Ground-space overlaps and the gap of a 5-state chain with a matrix-product ground state

On an infinite chain with the states |0⟩, |1⟩, |2⟩, |3⟩, |4⟩, Ω has amplitudes ⋯A(s₁)A(s₂)⋯, where
A(0) = [[0,0,0], [0,1,0], [0,0,1]]
A(1) = [[0,1,0], [0,0,−2], [1,0,0]]
A(2) = [[0,0,2], [1,0,0], [0,0,0]]
A(3) = [[1,0,0], [0,−1,0], [0,0,2]]
A(4) = [[0,0,2], [0,0,0], [0,−2,0]]
In H = Σhᵢ, each h projects 2 adjacent sites on the kernel of their density matrix in Ω. Bound the bulk gap Δ.

All bounds are rounded outwards (lower ones down, upper ones up). Percentages come from the printed bounds.

The entries of A(s₁)A(s₂) give the 2-site states that occur in Ω:
(1,1): |12⟩ + 2|21⟩ + |33⟩ + 2|41⟩
(1,2): |10⟩ − |13⟩ − 4|24⟩ + |31⟩ − 4|44⟩
(1,3): −2|11⟩ + 2|20⟩ + 4|23⟩ + 2|32⟩ + 2|34⟩ + 2|40⟩ + 4|43⟩
(2,1): |02⟩ − 2|11⟩ + |23⟩ − |32⟩
(2,2): |00⟩ − |03⟩ + 4|14⟩ + |21⟩ − |30⟩ + |33⟩
(2,3): −2|01⟩ − 2|10⟩ − 4|13⟩ + 2|22⟩ + 2|24⟩ + 2|31⟩
(3,1): |01⟩ + |13⟩ + 2|31⟩ − 2|42⟩
(3,2): −2|04⟩ + |11⟩ − 4|34⟩ − 2|40⟩ + 2|43⟩
(3,3): |00⟩ + 2|03⟩ + 2|12⟩ + 2|14⟩ + 2|30⟩ + 4|33⟩ + 4|41⟩
They span 9 of 25 dimensions. Products of length 2 span all 3×3 matrices and 3 sites have exactly 9 zero-energy states. So on any longer stretch those differ only by their end indices, and Ω is the infinite chain's only one.

Lower bounds. Let εₘ be the least nonzero level of m consecutive terms with open ends. Terms more than 1 apart commute, so their products are ≥ 0, and ‖h‖ ≤ 1. Squaring the block and adding its translates, as Knabe did, then gives Δ ≥ (mεₘ − 1)/(m − 1), which no length below makes positive. A semidefinite program also finds a γ for which H² − γH splits into positive m-term pieces and positive distant products, so Δ ≥ γ.
m | largest matrix | εₘ ≥ | unknowns in the program | γ | seconds
2 | 42 | 0.0835 | 51 | fails (≈ −0.34) | 0.06
3 | 209 | 0.1009 | 2301 | 0.0811 | 7

The transfer map E(X) = ΣA(s)XA(s)ᵀ is [[1,1,8], [1,2,4], [1,4,5]] on X₁₁,X₂₂,X₃₃ and [[−1,−2,2], [0,−1,−2], [1,−4,2]] on X₁₂,X₂₃,X₃₁ (likewise transposed). From (x − 9)(x² + x + 1)(x³ − 13x − 16)² = 0 its top eigenvalue is λ = 9, with left eigenvector L = diag(1, 3, 5) and right R = diag(12, 8, 11). The next in modulus is 4.11, so the correlation length is 1.28.

Inner products of n-site ground states are entries of Eⁿ, here block by block:
E²: [[10,35,52], [7,21,36], [10,29,49]]; [[3,−4,6], [−2,9,−2], [1,−6,14]]
E³: [[97,288,480], [64,193,320], [88,264,441]]; [[3,−26,26], [0,3,−26], [13,−52,42]]
They fix δ = ‖G_XY G_YZ − G_XYZ‖, where G projects on the zero-energy states of adjacent stretches X, Y, Z. Following Fannes, Nachtergaele and Werner, cover the chain by blocks XY of m terms, s = |X| = |Z| sites apart. Each is at least εₘ(1 − G), and those projectors add up to an operator with gap at least 1 − 2δ. Averaging over the s placements gives Δ ≥ (s/m)εₘ(1 − 2δ):
2+1+2 sites: δ ≤ 0.773, no bound
2+2+2 sites: δ ≤ 0.245, Δ ≥ (2/3)·0.1009·0.51 ≥ 0.0343
Nachtergaele's martingale method instead sorts an excitation by the leftmost site Z at which it leaves the ground space. If YZ has n sites and m terms, X is infinite and δ√n < 1, then Δ ≥ εₘ(1 − δ√n)²/m:
∞+2+1 sites: δ ≤ 0.263, δ√3 ≤ 0.456, Δ ≥ 0.0835·0.544²/2 ≥ 0.0123
∞+3+1 sites: δ ≤ 0.141, δ√4 ≤ 0.282, Δ ≥ 0.1009·0.718²/3 ≥ 0.0173

One site has density matrix [[79,0,0,86,0], [0,200,0,0,0], [0,0,80,0,44], [86,0,0,256,0], [0,0,44,0,204]]/819. A single mode Σₓe^(ikx)(Oₓ − ⟨O⟩)Ω is orthogonal to Ω, so Δ is at most its energy f/S, where f and S are the Fourier sums over all x of ⟨O₀†HOₓ⟩ and of the connected Cₓ = ⟨O₀†Oₓ⟩. Cₓ and S come from unrounded values. The 9 best distinct bounds from the |s⟩⟨t|, with k the best multiple of π/2 or π/3 for each O:
O | ⟨O⟩ | C₀, C₁, C₂ | f | k | S | Δ ≤
|1⟩⟨0| | 0 | 79/819, 44/2457, 0.00525 | 0.0797 + 0.0183 cos k | 0 | 0.154 | 0.637
|1⟩⟨2| | 0 | 80/819, 8/2457, 0.00796 | 0.08463 − 0.0009712 cos k | 0 | 0.1283 | 0.653
|1⟩⟨3| | 0 | 256/819, −152/7371, 80/2457 | 0.232 − 0.0314 cos k | 0 | 0.358 | 0.561
|1⟩⟨4| | 0 | 68/273, 440/7371, −8/9477 | 0.226 + 0.0673 cos k | 0 | 0.380 | 0.772
|3⟩⟨1| | 0 | 200/819, −152/7371, 80/2457 | 0.2446 − 0.05201 cos k | 0 | 0.2899 | 0.665
|3⟩⟨4| | 0 | 68/273, −232/7371, 304/9477 | 0.2544 − 0.04502 cos k | π | 0.3852 | 0.778
|4⟩⟨0| | 0 | 79/819, 160/7371, 40/9477 | 0.0828 + 0.0292 cos k | 0 | 0.159 | 0.705
|4⟩⟨3| | 0 | 256/819, −232/7371, 304/9477 | 0.242 − 0.0356 cos k | π | 0.449 | 0.619
|4⟩⟨4| | 68/273 | 0.187, −0.0447, 0.00211 | 0.193 − 0.0437 cos k | π | 0.280 | 0.846
Optimizing a plane wave of one tensor that replaces the A's on 1, 2, 3 sites (36, 180, 900 parameters, 6 s) gives Δ ≤ 0.110, 0.101, 0.101 at k = 0.

So 0.0811 ≤ Δ ≤ 0.101, a width of 20% of the upper bound. Overlapping blocks reach 34% of the upper bound, and the martingale method 17%.